A moment bootstrap for the Hubbard model on the honeycomb lattice at n = 1/4

Spin-½ electrons move on an infinite two-dimensional lattice with sites A and B in each cell. Each cell's bonds, with the far end's cell offset in brackets, are A–B, B–A(1,0), B–A(0,1). Each site has three bonds.

  H = −Σ_bonds t T_ij + Σ_sites U d_i,

with T_ij = Σ_σ (c†_iσ c_jσ + h.c.), n_i = n_i↑ + n_i↓ and d_i = n_i↑ n_i↓. Here t = 1 and U = 16. There are n = 1/4 electrons per site, or 1/2 per cell, and e is the ground-state energy per site. Which families of operators raise the lower bound on e most?

Bounds on e are rounded outwards (lower ones down, upper ones up), and a tiny safety margin can shift even round values. Gaps and percentages come from the rounded bounds.

For any operators O_a, the matrix ⟨O_a† O_b⟩ is positive semidefinite. The expectation values (moments) of a ground state averaged over the symmetries of H obey this. So the least energy of all symmetric moments that do, and that have the given density, is a lower bound, which a sum of squares certifies. Sites are named by position, so B10 is site B of cell (1,0). The equation of motion
  [c↑(A11), H] = −[c↑(B01) + c↑(B10) + c↑(B11)] + 16 n↓(A11) c↑(A11)
suggests which O to try.

Positive density matrices on single bonds, kept throughout, give e ≥ −0.75001. At that optimum the amplitudes g = ⟨c†_i↑ c_j↑⟩ around a site have Σg² = 3 × 0.125² ≈ 0.047, within Pauli's limit ⟨n↑⟩(1 − ⟨n↑⟩) = 0.125 × 0.875 ≈ 0.109. Operators are taken from windows: those of radius 0 to 4, counted in bonds, around the site A00 hold 1, 4, 10, 19 and 31 sites. Taking as O every c_i and c†_i in the largest window gives −0.66315. That optimum has Σg² = 3 × 0.111² ≈ 0.037. The site is empty, spin up, spin down or doubly occupied with probabilities 0.750, 0.125, 0.125 and 0, for which Cauchy–Schwarz allows 0.125(√0.750 + √0)² ≈ 0.094. Adding b_iσ = (2n_i,−σ − 1)c_iσ gives −0.64693. With windows of radius 0, 1, 2, 3 and 4 this bound is −0.75001, −0.75001, −0.68774, −0.65348 and −0.64693.

Upper bounds come from trial states. Uncorrelated sites, filled at random so as to minimize just the on-site terms, have energy 0. A Hartree–Fock state (local spins up to 0.12, a net spin of 0.12 per site) gives e ≤ −0.54657. Separate strips holding 11/12 of the bonds, in matrix-product states of bond dimension 120, give e ≤ −0.55751. A gap is the distance from a lower bound to −0.55751, relative to the energy 0.55751 gained over the uncorrelated sites.

Each round now tries every remaining family and keeps the best. One-site operators fill the window of radius 3, and the others that of radius 2, which has 9 bonds. Here a pair i, j is a bond; a triple i, j, k is any three connected sites; l is two bonds from i; ñ_i = n_i − 1; S is the spin. Adjoints and all spin components are included. The 4-site ρ is the density matrix of the sites A00 B00 A01 A10. A ground state also has ⟨[H, O]⟩ = 0, which is tried for number-conserving O of low degree whose equation needs no new moments. Each entry is the rise of the rounded lower bound, in percent of the distance 0.08942 from −0.64693 to the upper bound, and 0 stands for anything under 0.05.
family | new moments at first | round 1 | round 2 | round 3 | round 4
{n_i, n_i², S_i, c†_i c_j} | 95 | 0 | 0.1 | 0.4 | 0
{c_i c_i, c_i c_j} | 32 | 0 | 0 | 0.1 | 0
ñ_i c_j | 75 | 6.2 | 3.6 | 3.3 | kept
S_i c_j | 90 | 19.6 | kept | kept | kept
c†_i c_j c_j | 75 | 0 | 1.8 | 1.7 | 0.2
S_i S_j | 17 | 0 | 0 | 0 | 0
ñ_i ñ_j | 7 | 0 | 0 | 0 | 0
S_i b_j | 90 | 18.4 | 2.5 | 1.8 | 0.4
ñ_i b_j | 75 | 6.2 | 3.6 | 2.6 | 0.1
c†_i c_j c_k | 537 | 9.5 | 9.0 | kept | kept
S_i S_l | 43 | 0 | 0 | 0 | 0
4-site ρ | 195 | 0.2 | 4.7 | 2.8 | 0.3
⟨[H, O]⟩ = 0 | 0 | 0 | 0 | 0.2 | 0.2
Once S_i c_j is in, the gain from 4-site ρ grows from 0.2% to 4.7%. Once S_i c_j is in, the gain from c†_i c_j c_j grows from 0% to 1.8%. Most of what S_i b_j offered in round 1 is also supplied by S_i c_j.

In the ladder each row adds to those above it. The last columns are some uncertified means at one optimum. Sums and limits use their unrounded values.
added | moments | largest matrix | seconds for this solve alone | lower bound | gap | T_ij | S_i·S_j | Σg² | its Cauchy–Schwarz limit
bonds only | 10 | 4 | <0.1 | −0.75001 | 35% | 0.500 | 0.000 | 0.047 | 0.094
c_i | 27 | 31 | <0.1 | −0.66315 | 19% | 0.442 | −0.005 | 0.037 | 0.094
b_i | 65 | 62 | 0.1 | −0.64693 | 16% | 0.432 | −0.025 | 0.035 | 0.095
S_i c_j | 155 | 80 | 0.3 | −0.62937 | 13% | 0.420 | 0.002 | 0.033 | 0.096
c†_i c_j c_k | 834 | 152 | 8 | −0.62128 | 11% | 0.417 | −0.001 | 0.033 | 0.097
ñ_i c_j | 1010 | 170 | 9 | −0.61837 | 11% | 0.416 | −0.004 | 0.032 | 0.098
S_i b_j | 1309 | 188 | 16 | −0.61798 | 11% | 0.416 | −0.004 | 0.032 | 0.098
all the others at once | 2182 | 224 | 27 | −0.61746 | 11% | 0.416 | −0.004 | 0.032 | 0.098

From the bound −0.61798 after round 4, leaving out b_i costs 0.01415; c_i costs 0.00924; c†_i c_j c_k costs 0.00763; S_i c_j costs 0.00204; ñ_i c_j costs 0.00166; S_i b_j costs 0.00039.

The gap 0.05995 of the best bound splits among the terms of H by the difference of their uncertified means:
term | coefficient per site | mean in the bound | in the best trial state | part of the gap
d_i | 16 | 0.0004 | 0.0006 | 0.003
T_ij | −1.5 | 0.4161 | 0.3783 | 0.057

Result: −0.61746 ≤ e ≤ −0.55751, a gap of 11%. The best mean-field energy found, −0.54657, is too high by 0.01094 to 0.07089.